Casimir bounds for spins 1 on a triangulated polyhedron with 8 vertices

All 8 sites have spin s = 1. H = Σ J Sᵢ·Sⱼ over 18 bonds:
J = 1 on the path 1–2–…–8, 1–7, 1–8, 2–4, 2–7, 2–8, 3–5, 3–8, 4–7, 5–7, 5–8, 6–8
Bound E₀, the lowest of its 6561 energies, by splitting H into solvable pieces.

Bounds are rounded outwards (lower ones down, upper ones up). Gaps, the slack and its shares come from the printed numbers.

If H is a sum of pieces, E₀ is at least the sum of their lowest eigenvalues. S(A) sums the spins on the sites A, so S(A)² = Σ s(s+1) + 2Σ Sᵢ·Sⱼ. Two such spins of sizes a and b, coupled to c (written a ⊗ b → c), have S(A)·S(B) = [c(c+1) − a(a+1) − b(b+1)]/2. Images are under the 4 symmetries generated by (3 4)(7 8) and (1 6)(2 5).

Minimizing each bond, E₀ ≥ −18×1×(1 + 1) = −36. That would need S₇·S(1,2,4,5,6,8) = −6×2 = −12, below its minimum −7.

A star is a site with some of its neighbours. A linear program shares the couplings among stars:
  0.5 S₇·S(1,2,4,5,6,8) ≥ −0.5×1×(6 + 1) = −3.5; likewise S₈·S(1,2,3,5,6,7)
  0.5 S₂·S(1,3,4,7,8) ≥ −0.5×1×(5 + 1) = −3; likewise S₅·S(3,4,6,7,8)
  0.5 S₃·S(2,4,5,8) ≥ −0.5×1×(4 + 1) = −2.5; likewise S₄·S(2,3,5,7)
  0.5 S₁·S(2,7,8) ≥ −0.5×1×(3 + 1) = −2; likewise S₆·S(5,7,8)
Pairs in several pieces get their full J: 2×0.5 = 1 on 1–2, 1–7, 2–3, 2–7, 3–4, 3–8, 7–8 (and pairs equivalent by symmetry). So E₀ ≥ −2×3.5 − 2×3 − 2×2.5 − 2×2 = −22. No weights do better: ⟨Sᵢ·Sⱼ⟩ = −2 on 1–2, 3–8, 4–7, 5–6; −1 on 1–7, 1–8, 2–3, 2–4, 2–7, 2–8, 3–4, 3–5, 4–5, 5–7, 5–8, 6–7, 6–8, 7–8 obeys all such inequalities at this energy. But it makes S(1,2,7,8)² = 8 + 2×(−2 − 5×1) = −6, below its minimum 0.

Adding triangles and tetrahedra:
  0.5 S₁·S(2,7,8) ≥ −0.5×1×(3 + 1) = −2; likewise S₆·S(5,7,8)
  0.25 S(1,2,7,8)² ≥ 0; likewise S(5,6,7,8)²
  0.25 S(2,3,4)² ≥ 0; likewise S(3,4,5)²
  0.25 S(2,3,8)² ≥ 0; likewise S(2,4,7)², S(3,5,8)² and S(4,5,7)²
Pairs in several pieces get their full J: 2×0.5 = 1 on 1–2, 1–7, 2–3, 2–7, 3–4, 3–8, 7–8 (and pairs equivalent by symmetry). Subtract the squares' s(s+1) terms, 6.5×2 = 13. So E₀ ≥ −2×2 − 13 = −17. Bicliques such as S(2,5)·S(3,4,7,8) gain nothing.

S(A)², S(B)² and S(A)·S(B) commute, so mixed pieces are solvable too, bonded or not:
  S₂·S(1,3,4,7,8) + 0.25 S(1,3,4,7,8)² is least at 1 ⊗ 2 → 1: (−3) + 0.25×6 = −1.5 [2 images]
  −0.5 S₃·S(1,7) + 0.25 S(1,7)² is least at 1 ⊗ 1 → 2: −0.5×1 + 0.25×2 = 0 [4 images]
Pairs in several pieces get their full J: 0.5 − 0.5 = 0 on 1–3; 2×0.5 = 1 on 1–7, 3–4, 3–8, 7–8; 2×0.5 − 2×0.5 = 0 on 3–7 (and pairs equivalent by symmetry). Subtract the squares' s(s+1) terms, 4.5×2 = 9. So E₀ ≥ −2×1.5 − 9 = −12.

Any state's mean energy bounds E₀ from above. A collinear state with 2, 5, 7 down frustrates 1–8, 2–7, 3–4, 3–8, 5–7, 6–8 and gives −12×1 + 6×1 = −6. In a coupled state Sᵢ acts as gᵢS(A) (projection theorem), with g = 1 at first. Joining A to B adds the energy K times the product S(A)·S(B), where K = Σ J gᵢgⱼ over the bonds between them:
  Align S(1,6) to 2: g = 1/2.
  Align S(2,5) to 2: g = 1/2.
  S(2,5) with S₃, 2 ⊗ 1 → 2: product (6 − 6 − 2)/2 = −1, K = 2×1×(1/2) = 1, energy −1; g scales by (6 − 1)/6 = 5/6 and 1/6.
  S(2,3,5) with S₄, 2 ⊗ 1 → 1: product (2 − 6 − 2)/2 = −3, K = 2×1×(5/12) + 1×(1/6) = 1, energy −3; g scales by (6 − 3)/2 = 3/2 and −1/2.
  S(1,6) with S₇, 2 ⊗ 1 → 1: product (2 − 6 − 2)/2 = −3, K = 2×1×(1/2) = 1, energy −3; g scales by (6 − 3)/2 = 3/2 and −1/2.
  S(1,6,7) with S(2,3,4,5), 1 ⊗ 1 → 2: product (6 − 2 − 2)/2 = 1, K = 2×1×(5/8)×(3/4) + 2×1×(−1/2)×(5/8) + 1×(−1/2)×(−1/2) = 0.5625, energy 0.5625; g scales by 1/2 and 1/2.
  S(1…7) with S₈, 2 ⊗ 1 → 1: product (2 − 6 − 2)/2 = −3, K = 2×1×(3/8) + 2×1×(5/16) + 1×(1/8) + 1×(−1/4) = 1.25, energy −3.75.
So E₀ ≤ −1 − 2×3 + 0.5625 − 3.75 = −10.1875, with S = 1.

method | certified E₀ | relative gap to −11.001
18 bonds | ≥ −36.000 | 227%
+ 196 stars | ≥ −22.000 | 100%
+ 16 triangles and tetrahedra | ≥ −17.000 | 55%
+ 52 bicliques | ≥ −17.000 | 55%
6 pieces as above | ≥ −12.000 | 9.1%
best mixed pieces found (0.1 s) | ≥ −11.957 | 8.7%
SDP, ⟨O†O⟩ ≥ 0 for O linear in the spins (12 moments, <0.1 s) | ≥ −15.001 | 36%
SDP, O quadratic (142 moments, 0.1 s) | ≥ −11.468 | 4.2%
collinear | ≤ −6.000 | 45%
coupled | ≤ −10.187 | 7.4%
diagonalization (blocks ≤ 280, <0.1 s) | −11.002 to −11.001 | 0

Uncertified ⟨Sᵢ·Sⱼ⟩, averaged over images, in the ground state (coupled state in brackets): −1.475 (0.469) on 1–2, −0.792 (−1.313) on 1–7, −0.774 (−0.875) on 2–3, 0.449 (−0.625) on 2–7, −0.489 (−0.500) on 3–4, −1.348 (−0.063) on 3–8, −0.403 (0.750) on 7–8. The last split's slack, −11.001 + 12 = 0.999, divides among its pieces by how far their means in that state (from unrounded correlations) exceed their minima:
piece | mean | minimum | share with images
−0.5 S₃·S(1,7) + 0.25 S(1,7)² | 0.149 | 0 | 60%
S₂·S(1,3,4,7,8) + 0.25 S(1,3,4,7,8)² | −1.299 | −1.5 | 40%

Diagonalization finds S = 0 for the ground state, not the coupled state's 1. It puts other total spins, led by 1, above −10.972, so at least 0.029 higher.